Beyond T2 with three-electron density matrices: BeAsH with As–H at 1.9 Å, (6e, 7o)

The model geometry is Cs, with these bond lengths in Å: Be–As 1.98; As–H 1.57. Angle: H–As–Be 68°. From there As–H is set to 1.9 Å, the pieces moving rigidly. H is the Coulomb Hamiltonian of 6 electrons in the 7 natural orbitals of a ¹A′ CASSCF/cc-pVDZ solution, with 16 inner orbitals (12 a′, 4 a″) kept full. This finite model is defined by its integrals in double precision, and its lower bounds say nothing about the continuum.

Orbitals (Cs labels; main atomic weights):
1 (a″): π(Be–As); As 4p 84%, Be 2p 16%
2 (a′): σ(As–H); H 1s 46%, As 4p 45%
3 (a′): σ(Be–As); As 4p 57%, Be 2s 30%
4 (a′): σ*(Be–As, As–H); As 4p 40%, Be 2s 38%
5 (a″): π*(Be–As); Be 2p 78%, As 4p 16%
6 (a′): σ*(Be–As, As–H); As 4p 45%, H 1s 28%
7 (a′): Be 2p

The determinant Φ with occupations |2220000⟩ lies at −2249.2671 hartree. E is H's lowest singlet eigenvalue, in millihartree (mEh) from there, and −E will be called the correlation energy. How much of the gap that the two-electron conditions leave do the four three-electron conditions close, and which of them matter?

Energy bounds are rounded outwards (lower ones down, upper ones up). The gaps and percentages that follow come from the printed numbers, except the last sentence's shares, which are rounded to add up to 100%.

⟨H⟩ is linear in the one- and two-electron density matrices (the moments), so its minimum under conditions that every state obeys is a lower bound, here certified in interval arithmetic. The minimizing moments are called the optimum. With annihilators a, occupations n = a†a and their total N, ⟨B†B⟩ ≥ 0 for any linear combination B of monomials aa (D), a†a† (Q) or a†a (G). For aaa (T1) or a†aa (T2), the three-electron terms cancel in ⟨B†B + BB†⟩ ≥ 0. The moments are spin-invariant, and obey the sum rules ⟨X(N − 6)⟩ = ⟨XS_z⟩ = 0 for X = 1 or a†a.

Full CI (260 ¹A′ functions) gives a state Ψ with the leading weights |2220000⟩ 0.887, |1211100⟩ 0.018, |0220200⟩ 0.013, |2020020⟩ 0.012, |2021010⟩ 0.011, |2202000⟩ 0.010. Ψ proves E ≤ −87.1261 and is numerically exact, so a lower bound's gap to that is its own slack. With two-electron moments alone:
conditions | E ≥ | gap | gap over −E | seconds
DQG | −99.48 | 12.3539 | 14% | 0.2
DQG+T1 | −91.43 | 4.3039 | 4.9% | 0.4
DQG+T1+T2 | −87.770 | 0.6439 | 0.74% | 3.6

T1 and T2 each ask only that a sum of two squares be positive. With three-electron moments as further unknowns, each square can be held positive alone: ⟨B†B⟩ ≥ 0 for B of type aaa (D3) and a†a†a† (Q3), which add up to T1, and a†aa (E3) and a†a†a (F3), which add up to T2. The sum rules, now also with X = a†a†aa, tie the 20 electron triples to the 15 pairs. The unknowns grow from 365 to 3,903, and the new conditions are matrices of these sizes, by spatial symmetry.
operators | a′ | a″
D3, Q3, spin 1/2 | 60 | 52
D3, Q3, spin 3/2 | 15 | 20
E3, F3, spin 1/2 | 185 | 158
E3, F3, spin 3/2 | 75 | 72

Each line below adds some of them to DQG+T1+T2. An eigenvalue is the least value of a condition's mean square over B with coefficients of norm 1, and the last column has those below −10⁻⁵ of the conditions left out, at the optimum found. That optimum is uncertified. Its three-electron moments do not enter ⟨H⟩ and need not be unique, so one violated inequality can sometimes be mended at no cost, even where the whole condition cannot.
added | E ≥ | gap over −E | share of the DQG+T1+T2 gap closed | seconds | eigenvalues
D3 and Q3 | −87.770 | 0.74% | 0% | 55 | E3 −0.0070, F3 −0.0068
E3 | −87.2370 | 0.13% | 83% | 57 | D3 −0.00004, Q3 −0.00044, F3 −0.0011
F3 | −87.414 | 0.33% | 55% | 59 | D3 −0.0022, E3 −0.0028
E3 and F3 | −87.1734 | 0.054% | 93% | 72 | D3 −0.00003
all four | −87.1701 | 0.051% | 93% | 64 | –

With D3 and Q3, the optimum violates E3, for example on orbitals 1 [π(Be–As)], 2 [σ(As–H)], 4 [σ*(Be–As, As–H)], 5 [π*(Be–As)] and 7 [Be 2p]. Take B₁ = a†₂↓a₅↑a₄↑ and B₂ = a†₁↓a₇↑a₂↑.
rounded mean of | Ψ | optimum
B₁†B₁ = (1−n₂↓)n₄↑n₅↑ = n₄↑n₅↑ − n₂↓n₄↑n₅↑ | 0.00079 | 0.00053
B₂†B₂ = (1−n₁↓)n₂↑n₇↑ | 0.00019 | −0.00005
B₁†B₂ = a†₄↑a†₅↑a₂↓a†₁↓a₇↑a₂↑ = a†₁↓a†₄↑a†₅↑a₇↑a₂↓a₂↑ | 0.00005 | 0.00036
The last column's −0.00005 for B₂ is already impossible, and the cross term makes it worse. For B = B₁ − 2B₂, ⟨B†B⟩ = 0.00053 − 4×0.00005 − 4×0.00036 = −0.00111, against 0.00135 in Ψ. T2 lets this pass, because the optimum's ⟨BB†⟩ is about 1.0, which makes up for it. Imposing this 2×2 block alone gains next to nothing.

With F3, the optimum violates E3, for example on orbitals 4 [σ*(Be–As, As–H)], 5 [π*(Be–As)], 6 [σ*(Be–As, As–H)] and 7 [Be 2p]. Take B₁ = a†₆↓a₅↑a₄↑ and B₂ = a†₅↓a₇↑a₆↑.
rounded mean of | Ψ | optimum
B₁†B₁ = n₄↑n₅↑(1−n₆↓) = n₄↑n₅↑ − n₄↑n₅↑n₆↓ | 0.00227 | 0.00236
B₂†B₂ = (1−n₅↓)n₆↑n₇↑ | 0.00022 | 0.00018
B₁†B₂ = a†₄↑a†₅↑a₆↓a†₅↓a₇↑a₆↑ = a†₄↑a†₅↑a†₅↓a₇↑a₆↓a₆↑ | 0.00001 | 0.00106
In the last column the cross term's size exceeds the Cauchy–Schwarz limit √(0.00236×0.00018) = 0.00065. For B = B₁ − 2B₂, ⟨B†B⟩ = 0.00236 + 4×0.00018 − 4×0.00106 = −0.00116, against 0.00311 in Ψ. T2 lets this pass, because the optimum's ⟨BB†⟩ is about 0.14, which makes up for it. Imposing this 2×2 block alone gains next to nothing.

The optima can be compared with Ψ. In this selection, n with no arrow counts both spins, and S is an orbital's spin.
rounded mean of | Ψ | all four | DQG+T1+T2 | DQG
n₁ | 1.936 | 1.935 | 1.933 | 1.896
n₂ | 1.919 | 1.919 | 1.918 | 1.914
n₃ | 1.908 | 1.908 | 1.906 | 1.897
n₄ | 0.081 | 0.081 | 0.082 | 0.096
n₅ | 0.069 | 0.070 | 0.072 | 0.085
n₆ | 0.062 | 0.062 | 0.063 | 0.073
n₇ | 0.025 | 0.025 | 0.026 | 0.039
a†₅↑a†₅↓a₁↓a₁↑ | −0.116 | −0.116 | −0.118 | −0.132
a†₆↑a†₆↓a₂↓a₂↑ | −0.110 | −0.110 | −0.111 | −0.108
a†₄↑a†₄↓a₃↓a₃↑ | −0.103 | −0.103 | −0.104 | −0.104
S₁·S₅ | −0.016 | −0.016 | −0.015 | −0.014
S₄·S₆ | −0.014 | −0.014 | −0.014 | −0.019

So −87.1701 ≤ E ≤ −87.1261. The three-electron conditions divide the gap by about 0.6439/0.0440 = 15, for 18 times the run time. What is left is the sum of the certificate's squares in Ψ. In the one found, before rounding, E3 holds 65%, F3 holds 28% and D3 holds 7%.